The best order of 8 unequal inverse-square repellers in a linear harmonic trap

8 classical particles move on the x axis: 2 of kind A (charge q = 1, trap energy x²), 2 of kind B (charge q = 1, trap energy 1.5x²) and 4 of kind C (charge q = 2, trap energy 0.5x²). A pair at distance r adds qq′/r². Find the order in the ground state, and enclose its energy E₀.

Bounds, including the cost of other orders, are rounded outwards (lower ones down, upper ones up), and the closest rival's energy down and its slack up. Percentages come from the printed bounds.

Clusters first. Write each trap energy as kx²/2. The k total 14, so Lagrange's identity bounds the trap energy below by Σ_pairs kk′r²/28, and each pair can be minimized alone.
pair | number | energy | best r | minimum
AA | 1 | (1/7)r² + 1/r² | 1.627 | 0.7559
AB | 4 | (3/14)r² + 1/r² | 1.47 | 0.9258
AC | 8 | (1/14)r² + 2/r² | 2.3 | 0.7559
BB | 1 | (9/28)r² + 1/r² | 1.328 | 1.1339
BC | 8 | (3/28)r² + 2/r² | 2.079 | 0.9258
CC | 6 | (1/28)r² + 4/r² | 3.253 | 0.7559
So E₀ ≥ 23.58. The sum of a triple's three such pair energies has the minimum (certified as below) ABA 3.000 (×2), AAC 2.563 (×4), ABB 3.537 (×2), ABC 2.812 (×16), CAC 2.390 (×12), BBC 3.297 (×4), CBC 2.673 (×12), CCC 2.777 (×4). Each pair lies in 6 triples, and dividing the total by 6 gives E₀ ≥ 25.56. The 70 clusters of 4, divided by 15, give 28.52. The 56 clusters of 5, divided by 20, give 31.40.

In a fixed order each pair energy is convex in x′ − x, so it lies above its tangent at trial positions, a constant force 2qq′/r³. The particles then decouple. With G the net force on one from the others, minimizing kx²/2 − Gx gives E ≥ E_trial − Σ (kx − G)²/(2k) for that whole order. Take CCABBACC at −3.5, −2.1, −1.08, −0.35, 0.35, 1.08, 2.1, 3.5. For each later particle, a row gives the distance, the pair energy and the force on that particle.
C₁ | 1.4, 2.0408, 2.915 | 2.42, 0.3415, 0.282 | 3.15, 0.2016, 0.128 | 3.85, 0.1349, 0.07 | 4.58, 0.0953, 0.042 | 5.6, 0.1276, 0.046 | 7, 0.0816, 0.023
C₂ | 1.02, 1.9223, 3.769 | 1.75, 0.6531, 0.746 | 2.45, 0.3332, 0.272 | 3.18, 0.1978, 0.124 | 4.2, 0.2268, 0.108 | 5.6, 0.1276, 0.046
A₃ | 0.73, 1.8765, 5.141 | 1.43, 0.489, 0.684 | 2.16, 0.2143, 0.198 | 3.18, 0.1978, 0.124 | 4.58, 0.0953, 0.042
B₄ | 0.7, 2.0408, 5.831 | 1.43, 0.489, 0.684 | 2.45, 0.3332, 0.272 | 3.85, 0.1349, 0.07
B₅ | 0.73, 1.8765, 5.141 | 1.75, 0.6531, 0.746 | 3.15, 0.2016, 0.128
A₆ | 1.02, 1.9223, 3.769 | 2.42, 0.3415, 0.282
C₇ | 1.4, 2.0408, 2.915
particle | G | kx | slack
C₁ | −3.506 | −3.5 | 1.8×10⁻⁵
C₂ | −2.15 | −2.1 | 0.0013
A₃ | −2.138 | −2.16 | 0.00012
B₄ | −0.842 | −1.05 | 0.0072
B₅ | 0.842 | 1.05 | 0.0072
A₆ | 2.138 | 2.16 | 0.00012
C₇ | 2.15 | 2.1 | 0.0013
C₈ | 3.506 | 3.5 | 1.8×10⁻⁵
The rows' pair energies sum to 3.0233 + 3.4608 + 2.8729 + 2.9979 + 2.7312 + 2.2638 + 2.0408, and the trap adds 19.3603. The minimum for CCABBACC is therefore in [38.733, 38.752].

trial for CCABBACC | lower | upper | gap/E₀
equal spacing 1 from −3.5, matched to the equilibrium | −31 | 44 | 194%
equilibrium rounded to 0.1 | 30.3 | 39.0 | 22%
equilibrium rounded to 0.01 | 38.733 | 38.752 | 0.049%
equilibrium rounded to 0.001 | 38.75010 | 38.75032 | 0.00057%
Measured from the final upper bound, the cluster bounds leave 39%, 34%, 26% and 19%.

The closest rival, CCAABBCC, taken at −3.57, −2.18, −1.17, −0.45, 0.24, 0.95, 2, 3.41, has the unbalanced forces −0.015, −0.064, 0.063, 0.004, −0.011, 0.126, −0.111, 0.019, so it can't go below its energy less its slack, 39.187 − 0.013 = 39.174. Certifying all 216 orders (up to reflection) at their equilibria, in interval arithmetic, took 0.4 s. The table has the lowest 14 and the highest two.
rank | order | spacings | E, at least
1 | CCABBACC | 1.40, 1.02, 0.73, 0.69, 0.73, 1.02, 1.40 | 38.75029
2 | CCAABBCC | 1.39, 1.02, 0.72, 0.69, 0.71, 1.04, 1.41 | 39.186
3 | CCABABCC | 1.40, 1.02, 0.73, 0.69, 0.70, 1.04, 1.41 | 39.238
4 | CCBAABCC | 1.40, 1.03, 0.70, 0.68, 0.70, 1.03, 1.40 | 39.75
5 | CAABBCCC | 1.25, 0.77, 0.71, 0.69, 0.92, 1.18, 1.36 | 40.86
6 | CABBACCC | 1.27, 0.78, 0.69, 0.69, 0.90, 1.17, 1.35 | 41.15
7 | CACBBACC | 1.24, 0.90, 0.88, 0.69, 0.73, 1.02, 1.39 | 41.19
8 | CABABCCC | 1.26, 0.78, 0.69, 0.69, 0.91, 1.17, 1.36 | 41.26
9 | CACBABCC | 1.23, 0.89, 0.88, 0.68, 0.70, 1.03, 1.40 | 41.73
10 | CACABBCC | 1.23, 0.89, 0.87, 0.68, 0.71, 1.04, 1.41 | 41.73
11 | CBABACCC | 1.29, 0.72, 0.69, 0.69, 0.90, 1.17, 1.35 | 42.04
12 | CBAABCCC | 1.29, 0.72, 0.68, 0.68, 0.91, 1.17, 1.35 | 42.19
13 | CBBAACCC | 1.30, 0.73, 0.68, 0.68, 0.90, 1.16, 1.35 | 42.33
14 | CABBCACC | 1.26, 0.78, 0.69, 0.83, 0.85, 1.01, 1.37 | 42.49
215 | ABCCCCAB | 0.78, 0.75, 0.92, 0.92, 0.92, 0.75, 0.68 | 67.37
216 | BACCCCAB | 0.68, 0.75, 0.92, 0.92, 0.92, 0.75, 0.68 | 69.18
The first equilibrium's energy is at most 38.75030. So 38.75029 ≤ E₀ ≤ 38.75030, and the ground state is CCABBACC. Any inequivalent order costs at least 0.43 more, about 1.1% of E₀.